H₄³⁺ as an irregular planar cluster, lowest π state: a lower bound from the local energy, built term by term

An electron moves around these fixed nuclei, with positions (x, y, z) in bohr:
  1: charge 1 at (−0.7, 1.9, 0)
  2: charge 1 at (−2.1, −0.8, 0)
  3: charge 1 at (0.9, −1.5, 0)
  4: charge 1 at (1.9, 0.4, 0)
E is the lowest level that is odd in z. In atomic units, without the constant repulsion between the nuclei, H = −∇²/2 + V, where V is the sum over the nuclei of −(charge)/(distance from the nucleus). The lowest such state is χ = z times a positive function, as it has no nodes beyond those that its symmetry forces. Since ∇²χ = 0, ∇²(χf) = χΔf, where Δf = ∇²f + 2∇χ·∇f/χ.
A variational calculation with many Gaussians gives E ≈ −0.9930 (computed). The task is to prove a lower bound without a basis set.

Terms that are alike share a coefficient, and are written as sums:
  Σ is over all the nuclei
  Σ_A is over nucleus 1
  Σ_B is over nucleus 2
  Σ_C is over nucleus 3
  Σ_D is over nucleus 4
  Σ_K is over the pair (3, 4), 2.1 apart
  Σ_M is over the pair (1, 2), 3.0 apart
  Σ_N is over the pair (2, 3), 3.1 apart
  Σ_O is over the pair (1, 3), 3.8 apart
  Σ_P is over the pair (2, 4), 4.2 apart
Inside a sum, a is the electron's distance from the first nucleus and b from the second. So |∇a| = 1 and Δa = 4/a, and c = ∇a·∇b is the cosine of the angle between the directions to the two nuclei. Also r² = x² + y² + z².

The local energy of φ = χ exp(−S) is
  W = Hφ/φ = V + ΔS/2 − |∇S|²/2.
For any state ψ of this symmetry, integration by parts gives ⟨ψ|H − W|ψ⟩ = ∫|∇ψ − ψ∇φ/φ|²/2 ≥ 0, so E ≥ inf W (Barta's inequality). Here S must be finite inside the region. It may have cusps, but no kink across a surface, which would add a delta function to W. W is concave in the coefficients of S, so optimizing them is a convex problem with one constraint for each configuration, and only a few constraints are active. Adding a multiple of f to S changes W at the rate Δf/2 − ∇S·∇f. It can raise the best bound by at most its coefficient times the sum of these rates, weighted by the active constraints' Lagrange multipliers. Limits are for ε → 0⁺. Where W diverges, the constraint is that its leading coefficient is not negative, and the rates are those of that coefficient. The rates use the printed coefficients. Multipliers and optimized values are only computed. The multipliers add up to 1, apart from those where W diverges, and negligible ones are left out. “Proved” means that W ≥ the bound was verified for all configurations by interval arithmetic on boxes, with 1/r as a coordinate far away, and with each pole bounded through its coefficient. Proved bounds are rounded down, and the gaps and their percentages come from the bounds and E as printed.

Start with S = α Σ_A(a) + β Σ_B(a) + γ Σ_C(a) + δ Σ_D(a), a product of orbitals on all the nuclei. W's poles at the nuclei must not be negative, so α ≥ 1/2, β ≥ 1/2, γ ≥ 1/2 and δ ≥ 1/2. But far away all the ∇a are parallel, so |∇S|² tends to at least 4, and the best bound is only −2. S needs each cusp only near its own nucleus.

Each new term comes from a scan of simple ones, with additive constants sized from the variational calculation. Every candidate in turn is added, with all the coefficients roughly optimized, and one is picked by how close its bound comes to the computed E, with a penalty for a long formula. The other candidates shown are sampled afterwards, favouring those that gain, but leaving out any that beat it or nearly tie. Pairs of the candidates shown are tried too, though some may be skipped. A pair is kept only if it looks clearly better than those tried that include the term picked and have no tiny coefficient. The search also tries dropping a term that it added earlier, or changing any additive constant in it. These tries are reported only when they are adopted.

Round 1. About 340 candidates are tried for a term ηf, including these:
  f = ln(Σ(exp(−0.4a))), for which, with m for the sum, ∇m = Σ((−0.4 exp(−0.4a))∇a), Δm = Σ((0.16 − 1.6/a) exp(−0.4a)) and Δf = Δm/m − |∇m|²/m².
  f = Σ_P(1/(20 + ab)), Δf = Σ_P(−4a/(b(20 + ab)²) − 4b/(a(20 + ab)²) − 2c/(20 + ab)² + 2a²/(20 + ab)³ + 2b²/(20 + ab)³ + 4abc/(20 + ab)³).
  f = Σ_B(√(5 + a²)), Δf = Σ_B(5/√(5 + a²) − a²/((5 + a²)√(5 + a²))).
  f = Σ_P(1/(a + b)), Δf = Σ_P(−4/(a(a + b)²) − 4/(b(a + b)²) + 4(1 + c)/(a + b)³).
  f = Σ_M((a − b)⁴), Δf = Σ_M(16(a − b)³/a − 16(a − b)³/b + 24(1 − c)(a − b)²).
With all the coefficients optimized again:
  f | best η | bound
  ln(Σ(exp(−0.4a))) | −2.0 | −1.013
  Σ_P(1/(20 + ab)) | −130 | −1.122
  Σ_B(√(5 + a²)) | −0.12 | −1.785
  Σ_P(1/(a + b)) | −1.8 | −1.714
  Σ_M((a − b)⁴) | −0.0026 | −1.554
Keep ln(Σ(exp(−0.4a))), so that S = α Σ_A(a) + β Σ_B(a) + γ Σ_C(a) + δ Σ_D(a) + η ln(Σ(exp(−0.4a))).
With η = −2.05, δ = 0.11, γ = 0.126, β = 0.069 and α = 0.09, E ≥ −1.015 is proved, which leaves a gap of 0.022 to the computed E.
At the optimum, the active constraints are:
  (1) (0.7, −0.4, 2), 2.3 from nucleus 3: multiplier 0.81
  (2) (−1.5, 2.7, 0), 1.1 from nucleus 1: multiplier 0.1
  (3) (−3.1, −0.9, 0), 1.0 from nucleus 2: multiplier 0.06
  (4) (3, 0.6, 0), 1.1 from nucleus 4: multiplier 0.03

Round 2. About 280 candidates are tried for a term ζf, including these:
  f = Σ_K(b/(5 + a)), Δf = Σ_K(4/(b(5 + a)) − 4b/(a(5 + a)²) − 2c/(5 + a)² + 2b/(5 + a)³).
  f = 1/Σ(a), for which, with m for the sum, ∇m = Σ((1)∇a), Δm = Σ(4/a) and Δf = 2|∇m|²/m³ − Δm/m².
  f = y/(20 + r²)², Δf = 24r²y/(20 + r²)⁴ − 28y/(20 + r²)³.
  f = Σ_O(1/(5 + ab)), Δf = Σ_O(−4a/(b(5 + ab)²) − 4b/(a(5 + ab)²) − 2c/(5 + ab)² + 2a²/(5 + ab)³ + 2b²/(5 + ab)³ + 4abc/(5 + ab)³).
  f = ln(Σ(1/(30 + a²))), for which, with m for the sum, ∇m = Σ((−2a/(30 + a²)²)∇a), Δm = Σ(8a²/(30 + a²)³ − 10/(30 + a²)²) and Δf = Δm/m − |∇m|²/m².
With all the coefficients optimized again:
  f | rates at (1), (2), (3), (4) | weighted sum | best ζ | bound
  Σ_K(b/(5 + a)) | 0.0025, −0.032, −0.052, 0.078 | −0.0020 | no gain (meaning under about 1% of what is left to gain)
  1/Σ(a) | 0.0042, 0.0098, 0.0096, 0.010 | 0.0053 | 1.4 | −1.0067
  y/(20 + r²)² | 0.00024, −0.00067, 0.00011, −0.00025 | 0.00013 | 3.5 | −1.0131
  Σ_O(1/(5 + ab)) | 0.0060, −0.000080, 0.014, 0.015 | 0.0061 | 0.34 | −1.0114
  ln(Σ(1/(30 + a²))) | −0.017, 0.030, 0.034, 0.025 | −0.0080 | −1.5 | −1.0051
Keep ln(Σ(1/(30 + a²))), so that S = α Σ_A(a) + β Σ_B(a) + γ Σ_C(a) + δ Σ_D(a) + η ln(Σ(exp(−0.4a))) + ζ ln(Σ(1/(30 + a²))).
With ζ = −1.5, η = −2.23, δ = 0.037, γ = 0.047, β = 0 and α = 0.013, E ≥ −1.0054 is proved, which leaves a gap of 0.012.

Round 3. About 270 candidates are tried for a term κf, including these:
  f = Σ_N(ln(a + b)), Δf = Σ_N(4/(a(a + b)) + 4/(b(a + b)) − 2(1 + c)/(a + b)²).
  f = z²/√(5 + r²), Δf = −9z²/((5 + r²)√(5 + r²)) + 3r²z²/((5 + r²)²√(5 + r²)) + 6/√(5 + r²).
  f = Σ_M(1/(a + b)), Δf = Σ_M(−4/(a(a + b)²) − 4/(b(a + b)²) + 4(1 + c)/(a + b)³).
  f = Σ_M(1/(a² + b²)), Δf = Σ_M(−20/(a² + b²)² + 8a²/(a² + b²)³ + 8b²/(a² + b²)³ + 16abc/(a² + b²)³).
  f = ln(Σ(1/(10 + a²))), for which, with m for the sum, ∇m = Σ((−2a/(10 + a²)²)∇a), Δm = Σ(8a²/(10 + a²)³ − 10/(10 + a²)²) and Δf = Δm/m − |∇m|²/m².
With all the coefficients optimized again:
  f | best κ | bound
  Σ_N(ln(a + b)) | −0.073 | −1.0038
  z²/√(5 + r²) | −0.013 | −0.9994
  Σ_M(1/(a + b)) | no gain
  Σ_M(1/(a² + b²)) | 0.042 | −1.0047
  ln(Σ(1/(10 + a²))) | 0.27 | −1.0016
Keep z²/√(5 + r²), so that S = α Σ_A(a) + β Σ_B(a) + γ Σ_C(a) + δ Σ_D(a) + η ln(Σ(exp(−0.4a))) + ζ ln(Σ(1/(30 + a²))) + κz²/√(5 + r²).
With κ = −0.013, ζ = −1.4, η = −2.254, δ = 0.04, γ = 0.059, β = −0.0004 and α = 0.0215, E ≥ −0.9995 is proved, which leaves a gap of 0.0065.
At the optimum, the active constraints are:
  (1) (0.2, −0.2, 2.8), 3.2 from nucleus 3: multiplier 0.496
  (2) (−0.1, 0, 0.7), 1.9 from nucleus 3: multiplier 0.22
  (3) (1, −3.2, 0), 1.7 from nucleus 3: multiplier 0.15
  (4) (−1.5, 2.7, 0), 1.1 from nucleus 1: multiplier 0.07
  (5) (2.6, 0.7, 0), 0.76 from nucleus 4: multiplier 0.06
  (6) (−2.7, −0.8, 0), 0.60 from nucleus 2: multiplier 0.004

Round 4. About 270 candidates are tried for a term νf, including these:
  f = (x³ − 3xy²)/(5 + r²)³, Δf = −66x³/(5 + r²)⁴ + 198xy²/(5 + r²)⁴ + 48r²x³/(5 + r²)⁵ − 144r²xy²/(5 + r²)⁵.
  f = Σ_M(1/(20 + ab)), Δf = Σ_M(−4a/(b(20 + ab)²) − 4b/(a(20 + ab)²) − 2c/(20 + ab)² + 2a²/(20 + ab)³ + 2b²/(20 + ab)³ + 4abc/(20 + ab)³).
  f = Σ_P(1/(20 + ab)).
  f = Σ_K(ab/(5 + a + b)), Δf = Σ_K(4a/(b(5 + a + b)) + 4b/(a(5 + a + b)) + 2c/(5 + a + b) − 2a(3 + c)/(5 + a + b)² − 2b(3 + c)/(5 + a + b)² + 4ab(1 + c)/(5 + a + b)³).
  f = Σ_P(ln(20 + (a − b)²)), Δf = Σ_P(8(a − b)/(a(20 + (a − b)²)) − 8(a − b)/(b(20 + (a − b)²)) + 4(1 − c)/(20 + (a − b)²) + 8(a − b)²(c − 1)/(20 + (a − b)²)²).
  f = Σ_K(ln(2 + (a − b)²)), Δf = Σ_K(8(a − b)/(a(2 + (a − b)²)) − 8(a − b)/(b(2 + (a − b)²)) + 4(1 − c)/(2 + (a − b)²) + 8(a − b)²(c − 1)/(2 + (a − b)²)²).
  f = Σ_M(1/(a² + b²)).
With all the coefficients optimized again:
  f | rates at (1), (2), (3), (4), (5), (6) | weighted sum | best ν | bound
  (x³ − 3xy²)/(5 + r²)³ | 0.0000045, 0.000059, 0.0036, −0.0082, −0.0086, 0.0088 | −0.00050 | no gain
  Σ_M(1/(20 + ab)) | 0.0021, −0.0057, 0.0035, −0.0033, 0.0032, −0.015 | 0.00021 | no gain
  Σ_P(1/(20 + ab)) | 0.0023, −0.0041, 0.0033, 0.0032, −0.012, −0.019 | 0.00016 | 1.6 | −0.9993
  Σ_K(ab/(5 + a + b)) | −0.10, 0.25, −0.025, −0.27, 0.46, −0.24 | 0.0094 | 0.014 | −0.9993
  Σ_P(ln(20 + (a − b)²)) | 0.071, 0.18, 0.063, 0.039, −0.49, −0.65 | 0.055 | 0.058 | −0.9974
  Σ_K(ln(2 + (a − b)²)) | 0.21, 0.48, −0.37, −0.038, −1.2, −0.12 | 0.079 | 0.0073 | −0.9991
  Σ_M(1/(a² + b²)) | 0.011, −0.061, 0.0081, 0.018, 0.010, 0.011 | −0.0048 | no gain
Keep Σ_P(ln(20 + (a − b)²)), so that S = α Σ_A(a) + β Σ_B(a) + γ Σ_C(a) + δ Σ_D(a) + η ln(Σ(exp(−0.4a))) + ζ ln(Σ(1/(30 + a²))) + κz²/√(5 + r²) + ν Σ_P(ln(20 + (a − b)²)).
With ν = 0.06, κ = −0.013, ζ = −1.48, η = −2.33, δ = 0.046, γ = 0.032, β = 0 and α = −0.0003, E ≥ −0.9976 is proved, which leaves a gap of 0.0046.
At the optimum, the active constraints are:
  (1) (1.4, 0.4, 2.8), 2.8 from nucleus 4: multiplier 0.45
  (2) (1.01, −0.2, 1.36), 1.7 from nucleus 4: multiplier 0.22
  (3) (−2.5, 1.8, 0), 1.8 from nucleus 1: multiplier 0.13
  (4) (−0.1, 0, 0), 1.8 from nucleus 3: multiplier 0.11
  (5) (1.1, −2.5, 0), 1.0 from nucleus 3: multiplier 0.05
  (6) (−2.9, −0.7, 0), 0.81 from nucleus 2: multiplier 0.04

Round 5. About 270 candidates are tried for a term τf, including these:
  f = Σ_O(ln(20 + (a − b)²)), Δf = Σ_O(8(a − b)/(a(20 + (a − b)²)) − 8(a − b)/(b(20 + (a − b)²)) + 4(1 − c)/(20 + (a − b)²) + 8(a − b)²(c − 1)/(20 + (a − b)²)²).
  f = y²/(5 + r²)², Δf = 2/(5 + r²)² − 36y²/(5 + r²)³ + 24r²y²/(5 + r²)⁴.
  f = xy/(5 + r²), Δf = 8r²xy/(5 + r²)³ − 18xy/(5 + r²)².
  f = Σ_O((a − b)²/(a + b)²), Δf = Σ_O(8(a − b)/(a(a + b)²) − 8(a − b)/(b(a + b)²) + 4(1 − c)/(a + b)² − 8(a − b)²/(a(a + b)³) − 8(a − b)²/(b(a + b)³) + 12(1 + c)(a − b)²/(a + b)⁴).
  f = Σ_O(ln(5 + (a − b)²)), Δf = Σ_O(8(a − b)/(a(5 + (a − b)²)) − 8(a − b)/(b(5 + (a − b)²)) + 4(1 − c)/(5 + (a − b)²) + 8(a − b)²(c − 1)/(5 + (a − b)²)²).
With all the coefficients optimized again:
  f | rates at (1), (2), (3), (4), (5), (6) | weighted sum | best τ | bound
  Σ_O(ln(20 + (a − b)²)) | 0.054, 0.062, −0.16, 0.20, −0.34, 0.035 | 0.024 | 0.0085 | −0.9973
  y²/(5 + r²)² | 0.0041, 0.015, −0.0017, 0.040, −0.024, 0.0049 | 0.0083 | 0.16 | −0.9965
  xy/(5 + r²) | −0.020, 0.022, 0.20, 0.00085, 0.16, −0.078 | 0.027 | 0.0044 | −0.9974
  Σ_O((a − b)²/(a + b)²) | 0.022, 0.061, −0.034, 0.27, −0.22, 0.015 | 0.038 | 0.018 | −0.9970
  Σ_O(ln(5 + (a − b)²)) | 0.20, 0.10, −0.37, 0.78, −0.61, 0.12 | 0.12 | 0.0018 | −0.9973
Keep y²/(5 + r²)², so that S = α Σ_A(a) + β Σ_B(a) + γ Σ_C(a) + δ Σ_D(a) + η ln(Σ(exp(−0.4a))) + ζ ln(Σ(1/(30 + a²))) + κz²/√(5 + r²) + ν Σ_P(ln(20 + (a − b)²)) + τy²/(5 + r²)².
With τ = 0.16, ν = 0.05, κ = −0.014, ζ = −1.5, η = −2.34, δ = 0.0377, γ = 0.0365, β = −0.0052 and α = 0.001, E ≥ −0.9967 is proved, which leaves a gap of 0.0037.
The search went further, but those steps are left out, as each gained little or was not proved.

In all, S = 0.001 Σ_A(a) − 0.0052 Σ_B(a) + 0.0365 Σ_C(a) + 0.0377 Σ_D(a) − 2.34 ln(Σ(exp(−0.4a))) − 1.5 ln(Σ(1/(30 + a²))) − 0.014z²/√(5 + r²) + 0.05 Σ_P(ln(20 + (a − b)²)) + 0.16y²/(5 + r²)²
gives E ≥ −0.9967. The gap is 0.37% of the binding energy, −E.